Critical couplings of the Woods–Saxon well of radius 1, from Birman–Schwinger traces

In the continuum in three dimensions, H = −∇² − g v(r) (ħ = 1, mass ½), with v(r) = 1/(1 + e^(r − 1)). Bound states with ℓ = 3 appear at couplings g₁ < g₂ < …. Bound the first two from the sums Tₙ = Σⱼ gⱼ⁻ⁿ, then repeat for ℓ = 4 and for ℓ = 5.

Bounds are rounded outwards (lower ones down, upper ones up). Percentages come from the printed numbers.

At zero energy the radial function is r³f, with f″ + 8f′/r = −g v f and f(0) = 1. It decays when the Jost function D(g) = f(∞) vanishes. Expanding f = Σ(−g)ⁿfₙ gives f₀ = 1 and fₙ₊₁(r) = ∫₀^r s v(s) [1 − (s/r)⁷] fₙ(s) ds/7, and these nested integrals were enclosed with piecewise Taylor polynomials in 0.6 s. With D = Σ(−g)ⁿdₙ:

d₁ = ∫ r v dr/7 ≈ 0.2580409
d₂ ≈ 0.02930213, d₃ ≈ 0.001975087, d₄ ≈ 0.00008979858, d₅ ≈ 2.963239×10⁻⁶, d₆ ≈ 7.448995×10⁻⁸

Decimals are shown rounded, and later steps use unrounded values. D is the determinant Π(1 − g/gⱼ) of a positive kernel, so T₁ = d₁, T₂ = d₁T₁ − 2d₂, and so on by Newton's identities:

T₂ ≈ 0.0665850891 − 0.0586042525 ≈ 0.007980837
T₃ ≈ 0.00205938200 − 0.00756114607 + 0.00592526023 ≈ 0.0004234962
T₄ ≈ 0.000109279317 − 0.000233855482 + 0.000509653096 − 0.000359194307 ≈ 0.00002588262
T₅ ≈ 1.676775×10⁻⁶, T₆ ≈ 1.117314×10⁻⁷

Positivity means Tₙ^(−1/n) < g₁ < Tₙ₋₁/Tₙ. By Bonferroni's inequalities, the first zero of D cut off at order n is a lower bound for odd n and an upper one for even n. A validated node count gives 14.514 < g₁ < 14.515, and brackets give each printed bound's relative error, from the middle of that interval.

n | Tₙ^(−1/n) | Tₙ₋₁/Tₙ | zero at order n
1 | 3.8 (74%) | none | 3.8 (74%)
2 | 11.1 (24%) | 32.4 (123%) | none
3 | 13.3 (8.4%) | 18.9 (30%) | 6.6 (55%)
4 | 14.01 (3.5%) | 16.4 (13%) | none
5 | 14.29 (1.5%) | 15.44 (6.4%) | 9.5 (35%)
6 | 14.40 (0.79%) | 15.01 (3.4%) | none

Four traces also define a 2×2 Ritz problem, (T₁ − gT₂)(T₃ − gT₄) = (T₂ − gT₃)², or g² − 121.2126g + 1674.955 = 0. Its roots G₁ ≈ 15.9054 and G₂ ≈ 105.31 give g₁ ≤ 16.0, 1.3 times closer than T₃/T₄, and g₂ ≤ 105.4. Taking G₂⁻⁴ ≈ 8.13×10⁻⁹ out of T₄ raises that trace's bound from 14.0199 to g₁ ≥ 14.0210, which removes 0.22% of its error. Taking G₁⁻³ ≈ 0.00024852 out of T₃ gives g₂ ≥ 17.8, which is 28% below the node count's g₂ ≈ 24.706.

For ℓ = 4, the kernel is [1 − (s/r)⁹]/9:
d₁ = ∫ r v dr/9 ≈ 0.2006985
d₂ ≈ 0.01824407, d₃ ≈ 0.001008309, d₄ ≈ 0.00003835146
T₂ ≈ 0.0402798687 − 0.0364881365 ≈ 0.003791732
T₃ ≈ 0.00076099480 − 0.00366155626 + 0.00302492831 ≈ 0.0001243669
T₄ ≈ 0.000024960235 − 0.000069176623 + 0.000202366143 − 0.000153405838 ≈ 4.743917×10⁻⁶
Then g² − 190.6453g + 4198.687 = 0, so 21.4 ≤ g₁ ≤ 25.5 and, from T₄, 25.5 ≤ g₂ ≤ 166.

For ℓ = 5, the kernel is [1 − (s/r)¹¹]/11:
d₁ = ∫ r v dr/11 ≈ 0.1642078
d₂ ≈ 0.01243839, d₃ ≈ 0.0005820258, d₄ ≈ 0.00001900461
T₂ ≈ 0.0269642097 − 0.0248767744 ≈ 0.002087435
T₃ ≈ 0.000342773194 − 0.002042480507 + 0.001746077524 ≈ 0.00004637021
T₄ ≈ 7.6143515×10⁻⁶ − 0.0000259643274 + 0.0000955731973 − 0.0000760184337 ≈ 1.204788×10⁻⁶
Then g² − 277.0368g + 8930.054 = 0, so 30.1 ≤ g₁ ≤ 37.3 and, from T₄, 34.7 ≤ g₂ ≤ 240.

In these two cases node counts give g₁ ≈ 22.593 and 32.424, and g₂ ≈ 34.905 and 46.857, so g₂/g₁ goes from 1.70 to 1.54 and 1.45. Bargmann's 1/T₁ now falls short of g₁ by 78% and 81%, and T₂^(−1/2) by 28% and 32%. These intervals don't order the second ℓ = 3 level and the first ℓ = 5 level, which the node count puts at g ≈ 24.706 and 32.424.